Charge transfer with four strictly correlated electrons on 8 sites of a Lieb lattice

A finite lattice model has four electrons, at most one per site. The sites are A (0,0), B (1,0), C (2,0), D (3,0), E (1,1), F (3,1), G (1,2), H (2,2):

  A B C D
    E   F
    G H

The Coulomb pair energy 100/r is rounded to w = 100, 71, 50, 45, 35, 33, 32 at squared distances r² = 1, 2, 4, 5, 8, 9, 10. For 0 ≤ x ≤ 0.9 the mean occupations are ρ = A 1 − x, B 0.7, C 0.9 − x, D 0.6, E 0.4, F 0.4, G x, H x. A plan is a mixture of configurations (lists of occupied sites) with these means, and V(x) is the least mean repulsion of any plan.

The pair energies are
    B   C   D   E   F   G   H
A 100  50  33  71  32  45  35
B     100  50 100  45  50  45
C         100  71  71  45  50
D              45 100  35  45
E                  50 100  71
F                      45  71
G                         100

Lower bounds. For a potential u on the sites, let c be the least of repulsion minus summed u over the 70 configurations. Averaging over a plan gives V(x) ≥ c + Σ u_i ρ_i(x), a line of slope u_G + u_H − u_A − u_C. Each u below is optimal at the stated x, and a configuration that attains c is in brackets.
1. At x = 0, u = (58, 154, 125, 84, 91, 49, 5, 0) has c = 433 − 421 = 12 (ABCD) and Σuρ = 384.7 − 178x, so V ≥ 396.7 − 178x.
2. At x = 0.9, u = (0, 52, 44, 13, 123, 44, 97, 89) has c = 330 − 256 = 74 (AEFH) and Σuρ = 150.6 + 142x, so V ≥ 224.6 + 142x.
3. Lines 1 and 2 cross at x ≈ 0.54, where u = (0, 68, 39, 8, 48, 12, 17, 12) has c = 313 − 93 = 220 (ABDG) and Σuρ = 111.5 − 10x, so V ≥ 331.5 − 10x.
4. Lines 1 and 3 cross at x ≈ 0.39, where u = (18, 90, 85, 54, 66, 30, 5, 0) has c = 313 − 167 = 146 (ABDG) and Σuρ = 228.3 − 98x, so V ≥ 374.3 − 98x.
5. Lines 2 and 3 cross at x ≈ 0.70, where u = (0, 56, 48, 22, 94, 48, 63, 55) has c = 288 − 159 = 129 (ACFG) and Σuρ = 152.4 + 70x, so V ≥ 281.4 + 70x.
6. Lines 1 and 4 cross at x = 0.28, where u = (48, 140, 115, 43, 87, 18, 5, 0) has c = 398 − 321 = 77 (ABCF) and Σuρ = 317.3 − 158x, so V ≥ 394.3 − 158x.
7. Lines 3 and 4 cross at x ≈ 0.49, where u = (14, 82, 77, 46, 62, 26, 5, 0) has c = 313 − 147 = 166 (ABDG) and Σuρ = 203.5 − 86x, so V ≥ 369.5 − 86x.
8. Lines 3 and 5 cross at x ≈ 0.63, where u = (0, 56, 27, 1, 73, 27, 42, 34) has c = 317 − 125 = 192 (ABFG) and Σuρ = 104.1 + 49x, so V ≥ 296.1 + 49x.
9. Lines 2 and 5 cross at x ≈ 0.79, where u = (0, 52, 44, 14, 94, 44, 67, 59) has c = 288 − 155 = 133 (ACFG) and Σuρ = 139.6 + 82x, so V ≥ 272.6 + 82x.
10. Lines 1 and 6 cross at x = 0.12, where u = (52, 148, 119, 72, 91, 43, 5, 0) has c = 398 − 362 = 36 (ABCF) and Σuρ = 359.5 − 166x, so V ≥ 395.5 − 166x.
11. Lines 4 and 6 cross at x ≈ 0.33, where u = (38, 130, 105, 58, 86, 34, 5, 0) has c = 313 − 231 = 82 (ABDG) and Σuρ = 306.3 − 138x, so V ≥ 388.3 − 138x.

Upper bounds. At both ends, and wherever the highest line changes, a plan attains it:
x = 0: 0.4 ABCF + 0.3 ACDE + 0.2 ABCD + 0.1 ABDE costs 0.4·398 + 0.3·370 + 0.2·433 + 0.1·399 = 396.7.
Lines 1 and 10, x = 1.2/12 = 0.1: 0.4 ABCF + 0.3 ACDE + 0.1 ABDG + 0.1 ABDH + 0.1 BCDE costs 0.4·398 + 0.3·370 + 0.1·313 + 0.1·308 + 0.1·466 = 378.9.
Lines 10 and 6, x = 1.2/8 = 0.15: 0.3 ABCF + 0.3 ACDE + 0.15 ABDH + 0.1 ABDG + 0.1 BCEF + 0.05 BCDG costs 0.3·398 + 0.3·370 + 0.15·308 + 0.1·313 + 0.1·437 + 0.05·380 = 370.6.
Lines 6 and 11, x = 6/20 = 0.3: 0.3 ABDH + 0.3 ACEF + 0.2 BCDG + 0.1 ABDG + 0.1 BCEF costs 0.3·308 + 0.3·345 + 0.2·380 + 0.1·313 + 0.1·437 = 346.9.
Lines 11 and 4, x = 14/40 = 0.35: 0.3 ACEF + 0.25 ABDH + 0.15 BCDG + 0.1 ABDG + 0.1 BCFG + 0.1 BDEH costs 0.3·345 + 0.25·308 + 0.15·380 + 0.1·313 + 0.1·356 + 0.1·356 = 340.
Lines 4 and 7, x = 4.8/12 = 0.4: 0.2 ABDH + 0.2 ACEF + 0.2 BCFG + 0.2 BDEH + 0.1 ABDG + 0.1 ACDG costs 0.2·308 + 0.2·345 + 0.2·356 + 0.2·356 + 0.1·313 + 0.1·308 = 335.1.
Lines 7 and 3, x = 38/76 = 0.5: 0.4 BDEH + 0.3 ACFG + 0.1 ABDG + 0.1 ABDH + 0.1 BCFG costs 0.4·356 + 0.3·288 + 0.1·313 + 0.1·308 + 0.1·356 = 326.5.
Lines 3 and 8, x = 35.4/59 = 0.6: 0.4 BDEH + 0.3 ACFG + 0.2 BDGH + 0.1 ABFG costs 0.4·356 + 0.3·288 + 0.2·325 + 0.1·317 = 325.5.
Lines 8 and 5, x = 14.7/21 = 0.7: 0.4 BDGH + 0.2 ACFG + 0.1 ADEH + 0.1 BDEH + 0.1 BEFG + 0.1 BEFH costs 0.4·325 + 0.2·288 + 0.1·300 + 0.1·356 + 0.1·390 + 0.1·382 = 330.4.
Lines 5 and 9, x = 8.8/12 = 11/15: 7/15 BDGH + 2/15 ACFG + 2/15 ADEH + 2/15 BEFH + 0.1 BEFG + 1/30 CEFG costs (7/15)·325 + (2/15)·288 + (2/15)·300 + (2/15)·382 + 0.1·390 + (1/30)·382 = 4991/15.
Lines 9 and 2, x = 48/60 = 0.8: 0.6 BDGH + 0.2 AEFH + 0.1 BEFG + 0.1 CEFG costs 0.6·325 + 0.2·330 + 0.1·390 + 0.1·382 = 338.2.
x = 0.9: 0.4 BDGH + 0.2 BFGH + 0.2 DEGH + 0.1 AEFH + 0.1 BEFG costs 0.4·325 + 0.2·356 + 0.2·396 + 0.1·330 + 0.1·390 = 352.4.
Mixing neighbouring plans attains it in between, so V is exact throughout. Its greatest sag below its end-to-end chord is 45.59, and relative to that the largest gap was 55% with 2 lines, 19% with 3, 14% with 4, 7.0% with 5, 3.4% with 6 or 7 and 1.5% with 8 to 10.

At a kink two potentials are optimal, so their difference stops a combination of counts n from fluctuating:
x | slope | in every optimal plan
0.1 | −178 → −166 | n(EGH) − n(D) = 0
0.15 | −166 → −158 | 4n(GH) − 4n(B) − 21n(F) − 25n(D) = −25
0.3 | −158 → −138 | 26n(F) + 25n(D) + 10n(GH) + 9n(E) = 35, and also n(ABC) = 2
0.35 | −138 → −98 | 5n(GH) + 4n(DF) − 5n(B) = 4
0.4 | −98 → −86 | 2n(GH) + n(AEF) = 3
0.5 | −86 → −10 | 13n(GH) − 12n(CD) = 1
0.6 | −10 → 49 | 37n(EG) + 34n(H) + 27n(F) + 12n(A) + 5n(D) = 76, and also n(AD) = 1
0.7 | 49 → 70 | n(AB) = 1
11/15 | 70 → 82 | 2n(GH) + n(AE) − n(D) = 3
0.8 | 82 → 142 | 30n(GH) + 29n(E) − n(D) = 59, and also n(ABC) = 1
For any bias b between −86 and −10, V(x) − bx is least at x = 0.5.